Several small T2′ blocks in place of one large one

Example 1: NS⁺ at 1.23 Å (singlet), in cc-pVDZ

NS⁺, with its nuclei 1.23 Å apart along z. We keep 10 electrons in 26 localized RHF/cc-pVDZ orbitals, and freeze 12 core electrons. Filled in Hartree–Fock: 1 = sp(N), 2 = σ(N–S), 3 = πx(N–S), 4 = πy(N–S), 5 = sp(S). Empty: 6 = σ*(N–S), 7 = πx*(N–S), 8 = πy*(N–S). Outer (empty, and beyond the valence shells): 9–17 = s, px, py, pz, dxy, dyz, dz², dxz, dx²−y² on N; 18–26 = s, px, py, pz, dxy, dyz, dz², dxz, dx²−y² on S.

H is the Hamiltonian in these orbitals, defined by its integrals rounded to doubles, and E₀ is its lowest singlet energy, in this finite basis and not the continuum. Energies are in millihartree, measured from the Hartree–Fock energy, rounded to −451.50505 hartree. Hartree–Fock means the solution that our iterations reach, which need not be the lowest. Bounds are proved, rounding errors included, and other numbers are only computed. The bounds are rounded outwards, and the windows between them come from the printed numbers. A solve can stop short of its optimum, usually by under 0.1 millihartree, so two solves of the same program can differ slightly.

A lower bound L comes from a semidefinite program that writes H − L as a sum of squares, plus terms that vanish at this electron number and spin. The P, Q and G conditions supply the squares O†O in which O is a sum of terms a_p a_q (P), of terms a†_p a†_q (Q), or of terms a†_p a_q and a constant (G). The T2′ condition supplies (C + u)†(C + u) + (C + v)(C + v)†, whose three-body parts cancel. Here C is a sum of cubic terms a†_p a_q a_r, and u and v are sums of single annihilators. We use the doublet part of T2′, in which C has spin ½ and is a sum of terms E_pq a_r, where E_pq = a†_p↑ a_q↑ + a†_p↓ a_q↓. The dual program minimizes the energy over one- and two-electron density matrices that give the vanishing terms a zero mean and no allowed square a negative one. No real state need have these relaxed density matrices. A square's mean is a quadratic form in its coefficients, so each condition says that this form's matrix has no negative eigenvalue. To write it, we normal-order the terms with respect to Hartree–Fock, and count distinct products of spin-orbital operators as orthonormal.

An upper bound comes from a trial state, for which we try two or more choices of orbitals and starting point, suggested by a rough solve with T2′, and keep the most promising. Apart from the bound, we compute the state's second-order perturbation correction, from a random sample of its terms if there are too many to sum.

A selected-CI trial state of about 1 million determinants in natural orbitals gives E₀ ≤ −287.0, and second-order perturbation theory would lower its energy by 0.59. P, Q and G give E₀ ≥ −357.8, so the window between the bounds is 70.8 wide.

The whole T2′ matrix has rows for 26³ = 17576 index triples pqr. It gives E₀ ≥ −290.2, a window of 3.2. Diagonalizing a matrix costs the cube of its size, so it can be cheaper to impose positivity on several smaller blocks of it, which may overlap. Each C then holds the triples of one block, with u and v ranging over all orbitals. We count the cost as the sum of the cubes of the blocks' sizes, relative to 17576³. Some blocks are built from these groups of orbitals. A group's change in occupation is the sum of |occupation − Hartree–Fock occupation| over its orbitals.
group | orbitals | change in occupation in the trial state
sp(N) | 1 | 0.041
σ(N–S) | 2, 6 | 0.047
π(N–S) | 3, 4, 7, 8 | 0.305
sp(S) | 5 | 0.050
outer(heavy atoms) | 9–26 | 0.099

We first compare some ways to form the blocks. For each block we give its number of triples, and its lowest eigenvalue at the relaxed density matrices of P, Q and G. Eigenvalues are in thousandths. A negative eigenvalue is a violation, and any above −0.05 is shown as 0. In a pattern such as o†oe, the letters say whether p, q and r are occupied (o) or empty (e) in Hartree–Fock, with q and r in either order, and ∗ is any orbital.

(a) One block for each group, holding the triples with p in that group.
sp(N): 676, −0.6; σ(N–S): 1352, −6.2; π(N–S): 2704, −16.6; sp(S): 676, −6.3; outer(heavy atoms): 12168, −3.5.
The cost is 0.34, and E₀ ≥ −343.4, a window of 56.4.

(b) One block for each group, holding the triples with at least two indices in that group.
sp(N): 76, 0; σ(N–S): 296, −0.5; π(N–S): 1120, −11.9; sp(S): 76, 0; outer(heavy atoms): 13608, −5.0.
The cost is 0.46, and E₀ ≥ −348.6, a window of 61.6.

(c) One block for each group, holding the triples with p and at least one of q and r in that group.
sp(N): 51, 0; σ(N–S): 200, 0; π(N–S): 768, −7.7; sp(S): 51, 0; outer(heavy atoms): 11016, −2.0.
The cost is 0.25, and E₀ ≥ −353.8, a window of 66.8.

(d) One block for each group, holding the triples with both q and r in that group.
sp(N): 26, 0; σ(N–S): 104, 0; π(N–S): 416, −6.9; sp(S): 26, 0; outer(heavy atoms): 8424, −0.4.
The cost is 0.11, and E₀ ≥ −357.5, a window of 70.5.

(e) One block for each group, holding the triples with one of q and r in that group and the other occupied.
sp(N): 234, −0.6; σ(N–S): 494, −3.3; π(N–S): 936, −13.3; sp(S): 234, −0.2; outer(heavy atoms): 4680, −2.9.
The cost is 0.019, and E₀ ≥ −348.4, a window of 61.4.

(f) One block for each pattern of occupied and empty orbitals.
o†oo: 125, −6.6; o†oe: 1050, −8.6; o†ee: 2205, −14.6; e†oo: 525, −7.0; e†oe: 4410, −10.5; e†ee: 9261, −1.9.
The cost is 0.16, and E₀ ≥ −332.1, a window of 45.1.

(g) One block for occupied p and one for empty p.
o†∗∗: 3380, −25.8; e†∗∗: 14196, −13.2.
The cost is 0.53, and E₀ ≥ −304.5, a window of 17.5.

Of those with at least four blocks and a cost under 0.2, (f) is the best, so we start from it and merge blocks. Each round tries several pairs, and keeps the merger that gains most. The tables give the merged block's lowest and fifth-lowest eigenvalues, at the relaxed density matrices before the merger. A round's candidates are the mergers that keep the cost under 0.8. If there are more than ten, we find the five lowest eigenvalues for each, and try the seven with the lowest sum and three others at random. We stop once we have 96% of the whole matrix's gain, or when a round has fewer than two candidates.

Round 1, with the blocks B1 = o†oo, B2 = o†oe, B3 = o†ee, B4 = e†oo, B5 = e†oe and B6 = e†ee. We try 10 of the 15 candidates.
merger | triples | lowest eigenvalue | fifth
B1+B2 | 1175 | −6.4 | −3.0
B1+B3 | 2330 | −9.8 | −3.8
B1+B5 | 4535 | −4.7 | −2.8
B1+B6 | 9386 | −2.0 | −0.2
B2+B3 | 3255 | −9.1 | −2.9
B2+B5 | 5460 | −5.7 | −2.7
B3+B5 | 6615 | −5.5 | −1.8
B3+B6 | 11466 | −5.0 | −0.7
B4+B5 | 4935 | −5.2 | −3.3
B4+B6 | 9786 | −3.2 | −1.4
Gains (here and below, from the unrounded bounds), largest first: B4+B5 14.5, B3+B5 8.9, B2+B3 6.3, B3+B6 5.9, B4+B6 5.8, B2+B5 5.1, B1+B3 3.8, B1+B5 2.2, B1+B2 0.61, B1+B6 0.27.
With B4+B5 the cost is 0.17, and E₀ ≥ −317.6, a window of 30.6.

Round 2, with the blocks B1 = o†oo, B2 = o†oe, B3 = o†ee, B4 = e†oo + e†oe and B5 = e†ee.
merger | triples | lowest eigenvalue | fifth
B1+B2 | 1175 | −5.2 | −3.0
B1+B3 | 2330 | −9.6 | −3.8
B1+B4 | 5060 | −5.7 | −4.3
B1+B5 | 9386 | −0.5 | −0.1
B2+B3 | 3255 | −7.8 | −0.4
B2+B4 | 5985 | −9.0 | −3.6
B2+B5 | 10311 | −2.5 | −1.2
B3+B4 | 7140 | −5.4 | −1.3
B3+B5 | 11466 | −1.8 | 0
B4+B5 | 14196 | −5.9 | −2.0
Gains, largest first: B1+B4 10.6, B3+B4 9.0, B2+B4 8.7, B2+B3 6.5, B4+B5 6.4, B1+B3 3.3, B2+B5 1.4, B3+B5 1.3, B1+B2 0.78, B1+B5 0.06.
With B1+B4 the cost is 0.17, and E₀ ≥ −307.0, a window of 20.0.

Round 3, with the blocks B1 = o†oo + e†oo + e†oe, B2 = o†oe, B3 = o†ee and B4 = e†ee.
merger | triples | lowest eigenvalue | fifth
B1+B2 | 6110 | −9.9 | −2.8
B1+B3 | 7265 | −13.8 | −5.0
B1+B4 | 14321 | −7.2 | −2.1
B2+B3 | 3255 | −2.3 | 0
B2+B4 | 10311 | −2.0 | −0.9
B3+B4 | 11466 | −1.5 | 0
Gains, largest first: B1+B2 7.5, B1+B3 7.4, B1+B4 6.7, B2+B3 1.4, B2+B4 1.4, B3+B4 0.79.
With B1+B2 the cost is 0.19, and E₀ ≥ −299.5, a window of 12.5.

Round 4, with the blocks B1 = o†oo + o†oe + e†oo + e†oe, B2 = o†ee and B3 = e†ee.
merger | triples | lowest eigenvalue | fifth
B1+B2 | 8315 | −3.5 | −0.7
B1+B3 | 15371 | −2.7 | −1.5
B2+B3 | 11466 | −0.5 | 0
Gains, largest first: B1+B3 4.7, B1+B2 4.6, B2+B3 0.29.
With B1+B3 the cost is 0.67, and E₀ ≥ −294.8, a window of 7.8.

Leaving aside the mergers that we didn't keep, the choices that nothing as cheap beats are, in order of cost, (e), (f), round 2, round 3, round 4 and the whole matrix, whose cost is 1.

Example 2: the azide ion with its N1–N2 and N2–N3 bonds stretched to 1.35 Å, in 6-31G

The definitions and methods carry over from above, with every symbol now referring to this example.

The azide ion (N₃⁻, SMILES [N-]=[N+]=[N-], with its heavy atoms numbered from the left), with its N1–N2 and N2–N3 bonds stretched from 1.16 to 1.35 Å. Its nuclei are fixed at these points, in Å:
N1 0 0 1.35
N2 0 0 0
N3 0 0 −1.35
We keep 16 electrons in 24 localized RHF/6-31G orbitals, and freeze 6 core electrons. Filled in Hartree–Fock: 1 = s(N1), 2 = σ(N1–N2), 3 = πx(N1–N2), 4 = πy(N1–N2), 5 = σ(N2–N3), 6 = πx(N2–N3), 7 = πy(N2–N3), 8 = s(N3). Empty: 9 = σ*(N1–N2), 10 = πx*(N1–N2–N3), 11 = πy*(N1–N2–N3), 12 = σ*(N2–N3). Outer (empty, and beyond the valence shells): 13–16 = s, px, py, pz on N1; 17–20 = s, px, py, pz on N2; 21–24 = s, px, py, pz on N3.

Energies are in millihartree, measured from the Hartree–Fock energy, rounded to −163.07484 hartree.

A selected-CI trial state of about 1 million determinants in natural orbitals gives E₀ ≤ −442.8, and second-order perturbation theory would lower its energy by 4.1. P, Q and G give E₀ ≥ −559.9, so the window between the bounds is 117.1 wide.

The whole T2′ matrix has rows for 24³ = 13824 index triples pqr. It gives E₀ ≥ −453.5, a window of 10.7. We count the cost as the sum of the cubes of the blocks' sizes, relative to 13824³. Some blocks are built from these groups of orbitals.
group | orbitals | change in occupation in the trial state
s(N1) | 1 | 0.026
σ(N1–N2) | 2, 9 | 0.086
π(N1–N2) | 3, 4 | 0.205
σ(N2–N3) | 5, 12 | 0.086
π(N2–N3) | 6, 7 | 0.205
s(N3) | 8 | 0.026
π(N1–N2–N3) | 10, 11 | 0.358
outer(heavy atoms) | 13–24 | 0.093

(a) One block for each group, holding the triples with q or r in that group.
s(N1): 1128, −4.6; σ(N1–N2): 2208, −17.6; π(N1–N2): 2208, −15.2; σ(N2–N3): 2208, −17.6; π(N2–N3): 2208, −15.2; s(N3): 1128, −4.6; π(N1–N2–N3): 2208, −19.2; outer(heavy atoms): 10368, −11.2.
The cost is 0.44, and E₀ ≥ −518.0, a window of 75.2.

(b) One block for each group, holding the triples with at least two indices in that group.
s(N1): 70, 0; σ(N1–N2): 272, −2.3; π(N1–N2): 272, −4.3; σ(N2–N3): 272, −2.3; π(N2–N3): 272, −4.3; s(N3): 70, 0; π(N1–N2–N3): 272, −2.7; outer(heavy atoms): 6912, −3.4.
The cost is 0.13, and E₀ ≥ −557.1, a window of 114.3.

(c) One block for each group, holding the triples with p and at least one of q and r in that group.
s(N1): 47, 0; σ(N1–N2): 184, −0.8; π(N1–N2): 184, −2.2; σ(N2–N3): 184, −0.8; π(N2–N3): 184, −2.2; s(N3): 47, 0; π(N1–N2–N3): 184, −1.0; outer(heavy atoms): 5184, −2.6.
The cost is 0.053, and E₀ ≥ −558.6, a window of 115.8.

(d) One block for each group, holding the triples with both q and r in that group.
s(N1): 24, 0; σ(N1–N2): 96, −0.9; π(N1–N2): 96, 0; σ(N2–N3): 96, −0.9; π(N2–N3): 96, 0; s(N3): 24, 0; π(N1–N2–N3): 96, 0; outer(heavy atoms): 3456, −0.3.
The cost is 0.016, and E₀ ≥ −559.9, a window of 117.1.

(e) One block for each group, holding the triples with one of q and r in that group and the other occupied.
s(N1): 360, −0.8; σ(N1–N2): 744, −8.7; π(N1–N2): 672, −2.5; σ(N2–N3): 744, −8.7; π(N2–N3): 672, −2.5; s(N3): 360, −0.8; π(N1–N2–N3): 768, −11.8; outer(heavy atoms): 4608, −4.9.
The cost is 0.038, and E₀ ≥ −552.2, a window of 109.4.

Of those with at least four blocks and a cost under 0.2, (e) is the best, so we start from it and merge blocks.

Round 1, with the blocks B1 = s(N1), B2 = σ(N1–N2), B3 = π(N1–N2), B4 = σ(N2–N3), B5 = π(N2–N3), B6 = s(N3), B7 = π(N1–N2–N3) and B8 = outer(heavy atoms). We try 10 of the 28 candidates.
merger | triples | lowest eigenvalue | fifth
B1+B8 | 4968 | −4.5 | −2.3
B2+B4 | 1440 | −6.9 | −3.1
B2+B6 | 1056 | −2.9 | −0.4
B2+B7 | 1512 | −8.5 | −3.7
B3+B5 | 1152 | −17.4 | −1.3
B3+B6 | 936 | −1.6 | −0.4
B3+B7 | 1440 | −17.6 | −8.4
B4+B7 | 1512 | −8.5 | −3.7
B5+B7 | 1440 | −17.6 | −8.4
B7+B8 | 5376 | −5.5 | −4.2
Gains (here and below, from the unrounded bounds), largest first: B3+B7 5.5, B5+B7 5.5, B2+B4 5.1, B7+B8 5.0, B3+B5 4.3, B2+B7 4.1, B4+B7 4.1, B1+B8 2.9, B2+B6 0.79, B3+B6 0.39.
With B3+B7 the cost is 0.039, and E₀ ≥ −546.7, a window of 103.9.

Round 2, with the blocks B1 = s(N1), B2 = σ(N1–N2), B3 = π(N1–N2) + π(N1–N2–N3), B4 = σ(N2–N3), B5 = π(N2–N3), B6 = s(N3) and B7 = outer(heavy atoms). We try 10 of the 21 candidates.
merger | triples | lowest eigenvalue | fifth
B1+B7 | 4968 | −4.4 | −2.0
B2+B3 | 2088 | −9.4 | −4.9
B2+B4 | 1440 | −6.5 | −2.6
B2+B5 | 1320 | −4.0 | −1.2
B2+B7 | 5352 | −5.6 | −2.5
B3+B4 | 2088 | −9.3 | −5.8
B3+B5 | 1920 | −14.2 | −4.6
B3+B7 | 6048 | −7.5 | −6.7
B4+B7 | 5352 | −5.7 | −2.5
B6+B7 | 4968 | −4.2 | −1.8
Gains, largest first: B3+B7 14.6, B2+B3 9.6, B3+B5 9.2, B3+B4 7.7, B2+B7 6.8, B4+B7 6.8, B2+B4 5.1, B1+B7 2.6, B6+B7 2.6, B2+B5 1.9.
With B3+B7 the cost is 0.084, and E₀ ≥ −532.1, a window of 89.3.

Round 3, with the blocks B1 = s(N1), B2 = σ(N1–N2), B3 = π(N1–N2) + π(N1–N2–N3) + outer(heavy atoms), B4 = σ(N2–N3), B5 = π(N2–N3) and B6 = s(N3). We try 10 of the 15 candidates.
merger | triples | lowest eigenvalue | fifth
B1+B3 | 6312 | −4.2 | −1.9
B1+B5 | 936 | −0.9 | −0.1
B2+B3 | 6696 | −8.0 | −4.2
B2+B4 | 1440 | −5.7 | −2.2
B2+B5 | 1320 | −3.1 | −0.7
B2+B6 | 1056 | −2.2 | −0.1
B3+B4 | 6696 | −8.7 | −4.7
B3+B5 | 6528 | −11.2 | −4.2
B3+B6 | 6312 | −4.3 | −2.5
B4+B5 | 1320 | −5.3 | −1.3
Gains, largest first: B2+B3 16.7, B3+B4 16.1, B3+B5 14.7, B1+B3 6.6, B3+B6 5.8, B2+B4 4.2, B4+B5 3.3, B2+B5 1.5, B2+B6 0.66, B1+B5 0.28.
With B2+B3 the cost is 0.11, and E₀ ≥ −515.4, a window of 72.6.

Round 4, with the blocks B1 = s(N1), B2 = σ(N1–N2) + π(N1–N2) + π(N1–N2–N3) + outer(heavy atoms), B3 = σ(N2–N3), B4 = π(N2–N3) and B5 = s(N3).
merger | triples | lowest eigenvalue | fifth
B1+B2 | 6912 | −2.7 | −1.2
B1+B3 | 1056 | −1.6 | 0
B1+B4 | 936 | −0.6 | 0
B1+B5 | 672 | −0.5 | 0
B2+B3 | 7296 | −7.9 | −3.7
B2+B4 | 7080 | −9.3 | −3.8
B2+B5 | 6912 | −4.2 | −2.2
B3+B4 | 1320 | −4.0 | −1.1
B3+B5 | 1056 | −3.6 | −0.3
B4+B5 | 936 | −1.7 | −0.5
Gains, largest first: B2+B3 16.9, B2+B4 15.4, B1+B2 6.4, B2+B5 6.3, B3+B4 2.6, B3+B5 1.6, B4+B5 1.5, B1+B3 0.40, B1+B4 0.12, B1+B5 0.10.
With B2+B3 the cost is 0.15, and E₀ ≥ −498.5, a window of 55.7.

Round 5, with the blocks B1 = s(N1), B2 = σ(N1–N2) + π(N1–N2) + σ(N2–N3) + π(N1–N2–N3) + outer(heavy atoms), B3 = π(N2–N3) and B4 = s(N3).
merger | triples | lowest eigenvalue | fifth
B1+B2 | 7464 | −2.3 | −0.9
B1+B3 | 936 | −0.3 | 0
B1+B4 | 672 | −0.2 | 0
B2+B3 | 7584 | −6.7 | −3.0
B2+B4 | 7464 | −3.0 | −1.7
B3+B4 | 936 | −1.3 | −0.2
Gains, largest first: B2+B3 14.3, B1+B2 5.7, B2+B4 5.2, B3+B4 1.1, B1+B3 0.07, B1+B4 0.02.
With B2+B3 the cost is 0.17, and E₀ ≥ −484.2, a window of 41.4.

Round 6, with the blocks B1 = s(N1), B2 = σ(N1–N2) + π(N1–N2) + σ(N2–N3) + π(N2–N3) + π(N1–N2–N3) + outer(heavy atoms) and B3 = s(N3).
merger | triples | lowest eigenvalue | fifth
B1+B2 | 7656 | −1.9 | −0.5
B1+B3 | 672 | −0.1 | 0
B2+B3 | 7656 | −1.9 | −0.5
Gains, largest first: B2+B3 4.5, B1+B2 4.5, B1+B3 0.01.
With B2+B3 the cost is 0.17, and E₀ ≥ −479.8, a window of 37.0.

Leaving aside the mergers that we didn't keep, the choices that nothing as cheap beats are, in order of cost, (d), (e), round 1, round 2, round 3, round 4, round 6 and the whole matrix, whose cost is 1.

Example 3: the azide ion, in 6-31G

The definitions and methods carry over from above, with every symbol now referring to this example.

The azide ion (N₃⁻, SMILES [N-]=[N+]=[N-], with its heavy atoms numbered from the left). Its nuclei are fixed at these points, in Å:
N1 0 0 1.159
N2 0 0 0
N3 0 0 −1.159
We keep 16 electrons in 24 localized RHF/6-31G orbitals, and freeze 6 core electrons. Filled in Hartree–Fock: 1 = sp(N1), 2 = σ(N1–N2), 3 = πx(N1–N2), 4 = πy(N1–N2), 5 = σ(N2–N3), 6 = πx(N2–N3), 7 = πy(N2–N3), 8 = sp(N3). Empty: 9 = σ*(N1–N2), 10 = πx*(N1–N2–N3), 11 = πy*(N1–N2–N3), 12 = σ*(N2–N3). Outer (empty, and beyond the valence shells): 13–16 = s, px, py, pz on N1; 17–20 = s, px, py, pz on N2; 21–24 = s, px, py, pz on N3.

Energies are in millihartree, measured from the Hartree–Fock energy, rounded to −163.15561 hartree.

A selected-CI trial state of about 1 million determinants in natural orbitals gives E₀ ≤ −371.2, and second-order perturbation theory would lower its energy by 2.5. P, Q and G give E₀ ≥ −472.6, so the window between the bounds is 101.4 wide.

The whole T2′ matrix has rows for 24³ = 13824 index triples pqr. It gives E₀ ≥ −377.4, a window of 6.2. We count the cost as the sum of the cubes of the blocks' sizes, relative to 13824³. Some blocks are built from these groups of orbitals.
group | orbitals | change in occupation in the trial state
sp(N1) | 1 | 0.023
σ(N1–N2) | 2, 9 | 0.047
π(N1–N2) | 3, 4 | 0.136
σ(N2–N3) | 5, 12 | 0.047
π(N2–N3) | 6, 7 | 0.136
sp(N3) | 8 | 0.023
π(N1–N2–N3) | 10, 11 | 0.225
outer(heavy atoms) | 13–24 | 0.089

In a pattern such as o†oe, the letters say whether p, q and r are occupied (o) or empty (e) in Hartree–Fock, with q and r in either order, and ∗ is any orbital.

(a) One block for each group, holding the triples with p in that group.
sp(N1): 576, −3.7; σ(N1–N2): 1152, −6.1; π(N1–N2): 1152, −5.6; σ(N2–N3): 1152, −6.1; π(N2–N3): 1152, −5.6; sp(N3): 576, −3.7; π(N1–N2–N3): 1152, −10.8; outer(heavy atoms): 6912, −4.6.
The cost is 0.13, and E₀ ≥ −458.8, a window of 87.6.

(b) One block for each group, holding the triples with at least two indices in that group.
sp(N1): 70, 0; σ(N1–N2): 272, −2.2; π(N1–N2): 272, −0.9; σ(N2–N3): 272, −2.2; π(N2–N3): 272, −0.9; sp(N3): 70, 0; π(N1–N2–N3): 272, −8.0; outer(heavy atoms): 6912, −3.7.
The cost is 0.13, and E₀ ≥ −469.3, a window of 98.1.

(c) One block for each group, holding the triples with p and at least one of q and r in that group.
sp(N1): 47, 0; σ(N1–N2): 184, −0.8; π(N1–N2): 184, 0; σ(N2–N3): 184, −0.8; π(N2–N3): 184, 0; sp(N3): 47, 0; π(N1–N2–N3): 184, −7.4; outer(heavy atoms): 5184, −2.7.
The cost is 0.053, and E₀ ≥ −471.2, a window of 100.0.

(d) One block for each group, holding the triples with one of q and r in that group and the other occupied.
sp(N1): 360, −0.9; σ(N1–N2): 744, −5.7; π(N1–N2): 672, −1.4; σ(N2–N3): 744, −5.7; π(N2–N3): 672, −1.4; sp(N3): 360, −0.9; π(N1–N2–N3): 768, −10.0; outer(heavy atoms): 4608, −4.4.
The cost is 0.038, and E₀ ≥ −464.1, a window of 92.9.

(e) One block for each pattern of occupied and empty orbitals.
o†oo: 512, −2.3; o†oe: 2048, −13.9; o†ee: 2048, −18.5; e†oo: 1024, −18.2; e†oe: 4096, −13.0; e†ee: 4096, −3.6.
The cost is 0.059, and E₀ ≥ −434.8, a window of 63.6.

(f) One block for each number of occupied orbitals among q and r.
∗†oo: 1536, −24.0; ∗†oe: 6144, −15.4; ∗†ee: 6144, −19.8.
The cost is 0.18, and E₀ ≥ −415.1, a window of 43.9.

Of those with at least four blocks and a cost under 0.2, (e) is the best, so we start from it and merge blocks.

Round 1, with the blocks B1 = o†oo, B2 = o†oe, B3 = o†ee, B4 = e†oo, B5 = e†oe and B6 = e†ee. We try 10 of the 15 candidates.
merger | triples | lowest eigenvalue | fifth
B1+B2 | 2560 | −6.8 | −4.3
B1+B3 | 2560 | −8.3 | −5.1
B1+B4 | 1536 | −11.7 | −1.3
B1+B6 | 4608 | −2.4 | −0.8
B2+B3 | 4096 | −10.0 | −8.0
B2+B4 | 3072 | −7.9 | −4.7
B2+B5 | 6144 | −6.9 | −4.5
B3+B4 | 3072 | −2.3 | −0.4
B3+B6 | 6144 | −5.9 | −4.9
B4+B5 | 5120 | −10.2 | −3.9
Gains (here and below, from the unrounded bounds), largest first: B4+B5 17.2, B2+B3 12.3, B3+B6 10.6, B2+B5 9.3, B2+B4 9.2, B1+B4 7.2, B1+B3 6.0, B1+B2 2.3, B3+B4 1.5, B1+B6 0.37.
With B4+B5 the cost is 0.083, and E₀ ≥ −417.5, a window of 46.3.

Round 2, with the blocks B1 = o†oo, B2 = o†oe, B3 = o†ee, B4 = e†oo + e†oe and B5 = e†ee.
merger | triples | lowest eigenvalue | fifth
B1+B2 | 2560 | −7.5 | −4.8
B1+B3 | 2560 | −4.7 | −2.7
B1+B4 | 5632 | −11.3 | −5.4
B1+B5 | 4608 | −0.8 | −0.3
B2+B3 | 4096 | −8.4 | −5.8
B2+B4 | 7168 | −6.8 | −5.6
B2+B5 | 6144 | −5.5 | −2.8
B3+B4 | 7168 | −5.4 | −3.0
B3+B5 | 6144 | −1.7 | −0.4
B4+B5 | 9216 | −6.7 | −3.1
Gains, largest first: B1+B4 15.0, B2+B4 13.8, B3+B4 12.1, B2+B3 10.2, B4+B5 7.4, B1+B3 4.2, B2+B5 3.3, B3+B5 2.2, B1+B2 2.0, B1+B5 0.12.
With B1+B4 the cost is 0.10, and E₀ ≥ −402.6, a window of 31.4.

Round 3, with the blocks B1 = o†oo + e†oo + e†oe, B2 = o†oe, B3 = o†ee and B4 = e†ee.
merger | triples | lowest eigenvalue | fifth
B1+B2 | 7680 | −9.2 | −4.2
B1+B3 | 7680 | −10.2 | −6.2
B1+B4 | 9728 | −9.2 | −2.7
B2+B3 | 4096 | −3.0 | −1.3
B2+B4 | 6144 | −3.7 | −1.4
B3+B4 | 6144 | −1.4 | −0.3
Gains, largest first: B1+B2 11.0, B1+B3 10.6, B1+B4 7.9, B2+B3 2.7, B3+B4 1.7, B2+B4 1.6.
With B1+B2 the cost is 0.20, and E₀ ≥ −391.6, a window of 20.4.

Round 4, with the blocks B1 = o†oo + o†oe + e†oo + e†oe, B2 = o†ee and B3 = e†ee.
merger | triples | lowest eigenvalue | fifth
B1+B2 | 9728 | −4.7 | −2.3
B1+B3 | 11776 | −3.7 | −2.0
B2+B3 | 6144 | −1.2 | −0.2
Gains, largest first: B1+B2 8.7, B1+B3 4.8, B2+B3 1.3.
With B1+B2 the cost is 0.37, and E₀ ≥ −382.9, a window of 11.7.

Leaving aside the mergers that we didn't keep, the choices that nothing as cheap beats are, in order of cost, (d), (e), round 1, round 2, round 3, round 4 and the whole matrix, whose cost is 1.